Finite-size gap criteria for a qutrit chain with a matrix-product ground state

On an infinite chain with the states |0⟩, |1⟩, |2⟩, Ω has amplitudes ⋯A(s₁)A(s₂)⋯, where
A(0) = [[1,−2], [−1,−1]]
A(1) = [[1,−1], [−1,1]]
A(2) = [[2,1], [−1,−1]]
In H = Σhᵢ, each h projects 2 adjacent sites on the kernel of their density matrix in Ω. Bound the bulk gap Δ.

All bounds are rounded outwards (lower ones down, upper ones up). The percentage width comes from the printed bounds, as does the percentage after “at least”, which is rounded down.

The entries of A(s₁)A(s₂) give the 2-site states that occur in Ω:
(1,1): 3|00⟩ + 3|01⟩ + 4|02⟩ + 2|10⟩ + 2|11⟩ + 3|12⟩ + |20⟩ + |21⟩ + 3|22⟩
(1,2): −3|01⟩ + 3|02⟩ − |10⟩ − 2|11⟩ + 2|12⟩ − 5|20⟩ − |21⟩ + |22⟩
(2,1): −|02⟩ − 2|10⟩ − 2|11⟩ − 3|12⟩ − |22⟩
(2,2): 3|00⟩ + |10⟩ + 2|11⟩ − 2|12⟩ + 3|20⟩
They span 4 of 9 dimensions. Products of length 2 span all 2×2 matrices and 3 sites have exactly 4 zero-energy states. So on any longer stretch those differ only by their end indices, and Ω is the infinite chain's only one. The range of h is the orthogonal complement, spanned by these vectors:
|00⟩ − |02⟩ − |10⟩ + |12⟩
|01⟩ − 3|21⟩
|01⟩ − |02⟩ + |10⟩ + 2|11⟩ − 2|12⟩ − 3|20⟩ + |21⟩ + |22⟩
|00⟩ + |01⟩ + |02⟩ + |10⟩ − |11⟩ + |12⟩ − |21⟩ − 4|22⟩
|00⟩ − 2|02⟩ + 3|10⟩ − 3|11⟩ − |21⟩ + 2|22⟩

H² is H plus anticommutators, and only those of overlapping terms can be negative. Projectors obey {h₁,h₂} ≥ −c(h₁ + h₂), where c² is the largest eigenvalue x < 1 of h₁h₂. Its distinct blocks with such an x above 0:
On the 27 states connected to |000⟩ h₁ and h₂ have ranks 15 and 15; x = 0.863
So c ≤ 0.929: H² ≥ (1 − 2c)H has coefficient −0.858 and fails.

Finite-size criteria. Let εₘ be the least nonzero level of m consecutive terms. Here ε₅ ≥ 0.0728, so for weights wⱼ the translates of (Σwⱼhⱼ)² sum to at least ε₅(Σwⱼ)²H/5, by Cauchy–Schwarz. That sum counts the products of terms n apart with weight qₙ = Σwⱼwⱼ₊ₙ. Compared with q₁H², it lacks only products of commuting terms, which are ≥ 0, and h² = h bounds its excess.
Knabe's flat weights: w = (1, 1, 1, 1, 1), q = (5, 4, 3, 2, 1), so 4H² + H ≥ (5²/5)·0.0728H, which is empty unless ε₅ > 1/5.
Gosset and Mozgunov's j(m + 1 − j): w = (5, 8, 9, 8, 5), q = (259, 224, 154, 80, 25), so 224H² + 35H ≥ (35²/5)·0.0728H, which is empty unless ε₅ > 1/7.

The transfer map E(X) = ΣA(s)XA(s)ᵀ is [[6,−1,−1,6], [−4,−2,2,0], [−4,2,−2,0], [3,1,1,3]] on X₁₁,X₁₂,X₂₁,X₂₂. From (x + 4)(x − 9)(x² − 8) = 0 its top eigenvalue is λ = 9, with left eigenvector L = diag(1, 1) and right R = [[54,−24], [−24,19]]. The next in modulus is −4, so the correlation length is 1.23.

One site has density matrix [[251,199,167], [199,242,148], [167,148,164]]/657. A single mode Σₓe^(ikx)(Oₓ − ⟨O⟩)Ω is orthogonal to Ω, so Δ is at most its energy f/S, where f and S are the Fourier sums over all x of ⟨O₀†HOₓ⟩ and of the connected Cₓ = ⟨O₀†Oₓ⟩. Cₓ and S come from unrounded values:
O | ⟨O⟩ | C₀, C₁, C₂ | f | k | S | Δ ≤
|0⟩⟨0| | 251/657 | 0.236, −0.0348, 0.0109 | 0.2115 − 0.01374 cos k | π | 0.3375 | 0.668
|0⟩⟨1| | 199/657 | 0.277, 0.00922, 0.00992 | 0.242 + 0.0500 cos k | π | 0.282 | 0.681
|0⟩⟨2| | 167/657 | 0.185, 0.00490, 0.00309 | 0.1402 + 0.0007887 cos k | 0 | 0.2018 | 0.699
|1⟩⟨0| | 199/657 | 0.290, 0.00922, 0.00992 | 0.2679 + 0.06731 cos k | π | 0.2961 | 0.678
|1⟩⟨1| | 242/657 | 0.233, 0.0280, −0.0174 | 0.1916 + 0.09733 cos k | 2π/3 | 0.2287 | 0.625
|1⟩⟨2| | 148/657 | 0.199, −0.0257, 0.0197 | 0.1891 − 0.02866 cos k | π | 0.3126 | 0.697
|2⟩⟨0| | 167/657 | 0.317, 0.00490, 0.00309 | 0.381 + 0.118 cos k | π | 0.316 | 0.833
|2⟩⟨1| | 148/657 | 0.318, −0.0257, 0.0197 | 0.352 + 0.0503 cos k | π | 0.431 | 0.700
|2⟩⟨2| | 164/657 | 0.187, 0.00787, −0.00785 | 0.2053 + 0.1094 cos k | π | 0.1524 | 0.630
Optimizing a plane wave of one tensor B that replaces the A's on 1, 2, 3, 4, 5 sites (8, 24, 72, 216, 648 parameters, 2 s) gives Δ ≤ 0.129, 0.1143, 0.1135, 0.1134, 0.1134 at k = π.

The lower bounds from each length follow, but no length makes a finite-size criterion positive. A semidefinite program also finds a γ for which H² − γH splits into positive m-term pieces and positive distant products, so Δ ≥ γ.
m | largest matrix | εₘ ≥ | unknowns in the program | γ | seconds
2 | 27 | 0.0711 | 15 | fails (≈ −0.25) | 0.02
3 | 81 | 0.0728 | 276 | 0.0887 | 0.1
4 | 243 | 0.0726 | 3003 | 0.1099 | 9
5 | 729 | 0.0728 | – | not run | 0.6

So 0.1099 ≤ Δ ≤ 0.1134, a width of 3.1% of the upper bound. The level ε₅ ≤ 0.0729, with 39, 48, 10, 3, <1% of its energy on successive terms, lies at least 33% below Δ: the ends put it inside the bulk gap.

Multiplying A(0) by t and rebuilding h gives these brackets, from γ on 3 terms and B on 4 sites:
t | correlation length | Δ
1/3 | 0.704 | 0.203 to 0.207
1/2 | 0.793 | 0.246 to 0.252
1 | 1.23 | 0.0887 to 0.114
2 | 2.83 | 0 to 0.00857
3 | 5.41 | 0 to 0.000834
So t = 1/2 has a larger gap than t = 1/3, despite its longer correlation length.